Magnetization curves of an Ising model on the rhombohedral lattice of chains, with J₁, J₂, J₃ and J₅

The infinite rhombohedral lattice of chains consists of the integer points (x, y, z) with x − y ≡ z mod 3, with metric R² = 10x² + 10xy + 10y² + z². Each site has a spin σ = ±1, and H = Σ J σᵢσⱼ, counting each pair once, with couplings labelled by symmetry class.

class | R² | example | pairs per site
1 | 9 | (0,0,0) to (0,0,3) | 1
2 | 11 | (0,0,0) to (1,0,1) | 3
3 | 14 | (0,0,0) to (0,1,2) | 3
5 | 30 | (0,0,0) to (1,1,0) | 3

Bound the least energy per site E₀ at each magnetization M from 0 to 1, for (J₁, J₂, J₃, J₅) = (20, 11, 6, −18), (4, 4, 1, 2) and (12, 9, 13, 1).

With spatial averages M = ⟨σ⟩ and C = ⟨σᵢσⱼ⟩, the energy per site is E = J₁C₁ + 3J₂C₂ + 3J₃C₃ + 3J₅C₅. An inequality that holds in every state of a small cluster can be averaged over all the cluster's symmetry images. That makes it a linear constraint on these moments in any configuration, periodic or not. Below, a, b, c, … are the values on a cluster's sites, in order, and brackets give the classes of their pairs. Coexisting domains of two structures attain the chord between their points (M, E). Kanamori's method proves a chord to be E₀ by writing E minus the chord as a sum of nonnegative terms.

For (20, 11, 6, −18), E = 20C₁ + 33C₂ + 18C₃ − 54C₅. A search of periodic cells suggests these structures, with moments (M, C₁, C₂, C₃, C₅):
I: σ = −1 only where z ≡ 0 mod 2 (2-site cell); (0, −1, −1, 1, 1); E = −89
II: σ = −1 only where z ≡ 0 mod 4 (4-site cell); (1/2, 0, 0, 0, 1); E = −54
III: σ = +1 everywhere; (1, 1, 1, 1, 1); E = 17

On the pair a (0,0,0), b (1,0,1) [in class 2], L₁ = ⟨(1−a)(1−b)⟩ = 1 − 2M + C₂ ≥ 0.
On (0,0,0), (0,0,3) [in class 1], L₂ = ⟨(1−a)(1−b)⟩ = 1 − 2M + C₁ ≥ 0.
On the tetrahedron a (0,0,0), b (1,0,1), c (0,1,2), d (0,0,3) [ad in class 1; ab, bc, cd in 2; ac, bd in 3], ⟨(a+b+c+d−1)²⟩ = 5 − 8M + 2C₁ + 6C₂ + 4C₃ ≥ 1, as the sum is odd, so L₃ = 2 − 4M + C₁ + 3C₂ + 2C₃ ≥ 0.
Chord I–II is exact, as E − (70M − 89) = 6L₁ + 11L₂ + 9L₃ + 54(1 − C₅) ≥ 0.
On (0,0,0), (0,1,2) [in class 3], L₄ = ⟨(1−a)(1−b)⟩ = 1 − 2M + C₃ ≥ 0.
Chord II–III is exact, as E − (142M − 125) = 33L₁ + 20L₂ + 18L₄ + 54(1 − C₅) ≥ 0.

So in a field, with energy E − hM, M = 0 for 0 < h < 70, M = 1/2 for 70 < h < 142 and M = 1 for h > 142. A linear program at fixed M also bounds E₀, starting from the range that the one-site moment leaves each term alone (Fréchet's inequalities). The table gives its bound at the M of I and II as larger clusters are admitted, and the worst gap there, relative to the 89 by which I beats a random arrangement with the same M, which has E = 0.

M | 0 | 1/2 | gap
each term alone (Fréchet) | −125 | −54 | 40%
plus L on ≤ 4 sites | −89 | −54 | 0

For (4, 4, 1, 2), E = 4C₁ + 12C₂ + 3C₃ + 6C₅. The candidates are:
IV: σ = −1 only where y + 2z ≡ 0, 1 mod 4 (4-site cell); (0, −1, −1/3, 1/3, −1/3); E = −9
V: σ = −1 only where x + 2y + z ≡ 0, 1 mod 5 (5-site cell); (1/5, −3/5, −1/3, 1/5, −1/15); E = −31/5
VI: σ = −1 only where y + 2z ≡ 0 mod 4 (4-site cell); (1/2, 0, 0, 1/3, 0); E = 1
VII: σ = −1 only at (0,0,0), (0,1,5), with periods (2,−2,1), (0,2,1), (−1,0,8) (12-site cell); (2/3, 1/3, 1/3, 1/3, 1/3); E = 25/3
III: M = 1, E = 25

On a (1,0,−2), b (2,−1,0), c (0,0,0), d (1,1,0), e (1,0,1) [ae in 1; be, ce, de in 2; ab, ac, ad in 3; bc, bd, cd in 5], ⟨(a+b+c+d+2e−1)²⟩ = 9 − 12M + 4C₁ + 12C₂ + 6C₃ + 6C₅ ≥ 1, so L₅ = 4 − 6M + 2C₁ + 6C₂ + 3C₃ + 3C₅ ≥ 0.
On a (0,1,−1), b (0,0,0), c (1,1,0), d (−1,2,0), e (1,0,1), f (−1,1,1), g (0,2,1), k (0,1,2), add these lines, whose means follow the arrows:
  −(a + b + c + d + e + f + g + k) → −8M
  ab + ac + ad + be + bf + ce + cg + df + dg + ek + fk + gk → 12C₂
  bc + bd + cd + ef + eg + fg → 6C₅
Over 2⁸ states the least sum is −6, so L₆ = 3 − 4M + 6C₂ + 3C₅ ≥ 0.
Chord IV–V is exact, as E − (14M − 9) = 2L₂ + L₅ + L₆ ≥ 0.
On the tetrahedron a (2,−1,0), b (0,0,0), c (1,1,0), d (1,0,1) [ad, bd, cd in 2; ab, ac, bc in 5], ⟨(a+b+c+d−1)²⟩ = 5 − 8M + 6C₂ + 6C₅ ≥ 1, so L₇ = 2 − 4M + 3C₂ + 3C₅ ≥ 0.
On the sites of L₆, add:
  −5(b + c + d + e + f + g) − 9(a + k) → −48M
  4ak → 4C₁
  3(ab + ac + ad + ek + fk + gk) + 2(be + bf + ce + cg + df + dg) → 30C₂
  2(ae + af + ag + bk + ck + dk) → 12C₃
  bc + bd + cd + ef + eg + fg → 6C₅
Over 2⁸ states the least sum is −20, so L₈ = 10 − 24M + 2C₁ + 15C₂ + 6C₃ + 3C₅ ≥ 0.
Chord V–VI is exact, as E − (24M − 11) = 3L₂ + (3/2)L₇ + (1/2)L₈ ≥ 0.
On (0,0,0), (1,1,0) [in class 5], L₉ = ⟨(1−a)(1−b)⟩ = 1 − 2M + C₅ ≥ 0.
On a (0,1,−1), b (0,0,0), c (1,1,0), d (−1,2,0), e (1,0,1), f (−1,1,1), g (0,2,1), k (0,1,2), l (0,0,3), m (1,1,3), o (−1,2,3), add:
  −12(l + m + o) − 14(e + f + g) − 15(a + b + c + d) − 18k → −156M
  3(ak + bl + cm + do) → 12C₁
  3(ab + ac + ad + be + bf + ce + cg + df + dg + ek + fk + gk + kl + km + ko) → 45C₂
  3(ae + af + ag + bk + ck + dk + el + em + fl + fo + gm + go) → 36C₃
  3(bc + bd + cd + lm + lo + mo) + ef + eg + fg → 21C₅
Over 2¹¹ states the least sum is −66, so L₁₀ = 22 − 52M + 4C₁ + 15C₂ + 12C₃ + 7C₅ ≥ 0.
Chord VI–VII is exact, as E − (44M − 21) = (33/4)L₁ + 3L₂ + (17/4)L₉ + (1/4)L₁₀ ≥ 0.
Chord VII–III is exact, as E − (50M − 25) = 12L₁ + 4L₂ + 3L₄ + 6L₉ ≥ 0.
So M = 0 for 0 < h < 14, M = 1/5 for 14 < h < 24, M = 1/2 for 24 < h < 44, M = 2/3 for 44 < h < 50 and M = 1 for h > 50. At M = 0 the linear program's bound, with Fréchet's inequalities always kept, drops from −9 to −10 without L₅ and −11 without L₆. No other single L matters there.

For (12, 9, 13, 1), E = 12C₁ + 27C₂ + 39C₃ + 3C₅. The candidates are:
VIII: σ = −1 only where z ≡ 0, 1 mod 4 (4-site cell); (0, 0, 0, −1, 1); E = −36
IX: σ = −1 only where 2x + y − 2z ≡ 0 mod 9 (3-site cell); (1/3, −1/3, 1/9, −1/3, 1/9); E = −41/3
II: M = 1/2, E = 3
X: σ = −1 only where x + 2y + z ≡ 0 mod 5 (5-site cell); (3/5, 1/5, 1/5, 1/5, 7/15); E = 17
VII: M = 2/3, E = 27
III: M = 1, E = 81

On a (1,0,−2), b (0,0,0), c (1,1,0), d (1,0,1), e (0,1,2), add:
  −(a + b + c + e) → −4M
  ad → C₁
  −de → −C₂
  ab + ac + be + ce → 4C₃
  bc → C₅
Over 2⁵ states the least sum is −3, so L₁₁ = 3 − 4M + C₁ − C₂ + 4C₃ + C₅ ≥ 0.
On a (1,0,−2), b (0,0,0), c (1,1,0), d (2,0,2), e (0,1,2), add:
  −2(a + b + c + e) → −8M
  2(ab + ac + be + ce) → 8C₃
  2bc + de → 3C₅
  ae − ad → 0, in a further class 4, with R² = 26
Over 2⁵ states the least sum is −5, so L₁₂ = 5 − 8M + 8C₃ + 3C₅ ≥ 0.
Chord VIII–IX is exact, as E − (67M − 36) = (39/4)L₃ + (17/2)L₄ + (9/4)L₁₁ + (1/4)L₁₂ ≥ 0.
On a (1,0,−2), b (0,1,−1), c (0,0,0), d (1,1,0), e (1,0,1), f (0,1,2), g (0,0,3), k (1,1,3), add:
  −6(a + b + c + d + e + f) → −36M
  2(ae + bf) → 4C₁
  2(ab + bc + bd + ce + de + ef) → 12C₂
  2(ac + ad + be + cf + df) → 10C₃
  2cd + gk → 3C₅
  2af − (bg + bk) → 0, in class 4
Over 2⁸ states the least sum is −15, so L₁₃ = 15 − 36M + 4C₁ + 12C₂ + 10C₃ + 3C₅ ≥ 0.
Chord IX–II is exact, as E − (100M − 47) = 3L₂ + 5L₃ + 19L₄ + L₁₃ ≥ 0.
Chord II–X is exact, as E − (140M − 67) = 15L₁ + 8L₂ + 29L₄ + L₁₃ ≥ 0.
On a (1,0,−2), b (−1,1,−2), c (0,2,−2), d (0,1,−1), e (0,0,0), f (1,1,0), g (−1,2,0), k (1,0,1), l (−1,1,1), m (0,2,1), o (0,1,2), p (0,0,3), r (1,1,3), s (−1,2,3), add:
  −4(a + b + c + p + r + s) − 9(e + f + g + k + l + m) − 11(d + o) → −100M
  2do + ak + bl + cm + ep + fr + gs → 8C₁
  2(de + df + dg + ek + el + fk + fm + gl + gm + ko + lo + mo) + ad + bd + cd + op + or + os → 30C₂
  2(dk + dl + dm + eo + fo + go) + ae + af + be + bg + cf + cg + kp + kr + lp + ls + mr + ms → 24C₃
  ab + ac + bc + ef + eg + fg + kl + km + lm + pr + ps + rs → 12C₅
Over 2¹⁴ states the least sum is −42, so L₁₄ = 21 − 50M + 4C₁ + 15C₂ + 12C₃ + 6C₅ ≥ 0.
Chord X–VII is exact, as E − (150M − 73) = (39/2)L₁ + 10L₂ + 33L₄ + (1/2)L₁₄ ≥ 0.
Chord VII–III is exact, as E − (162M − 81) = 27L₁ + 12L₂ + 39L₄ + 3L₉ ≥ 0.
So M = 0 for 0 < h < 67, M = 1/3 for 67 < h < 100, M = 1/2 for 100 < h < 140, M = 3/5 for 140 < h < 150, M = 2/3 for 150 < h < 162 and M = 1 for h > 162. At M = 0 the linear program's bound drops from −36 to −580/11 without L₃, −39 without L₁₁ and −37 without L₁₂. No other single L matters there.

The searches whose results were kept took 1 s.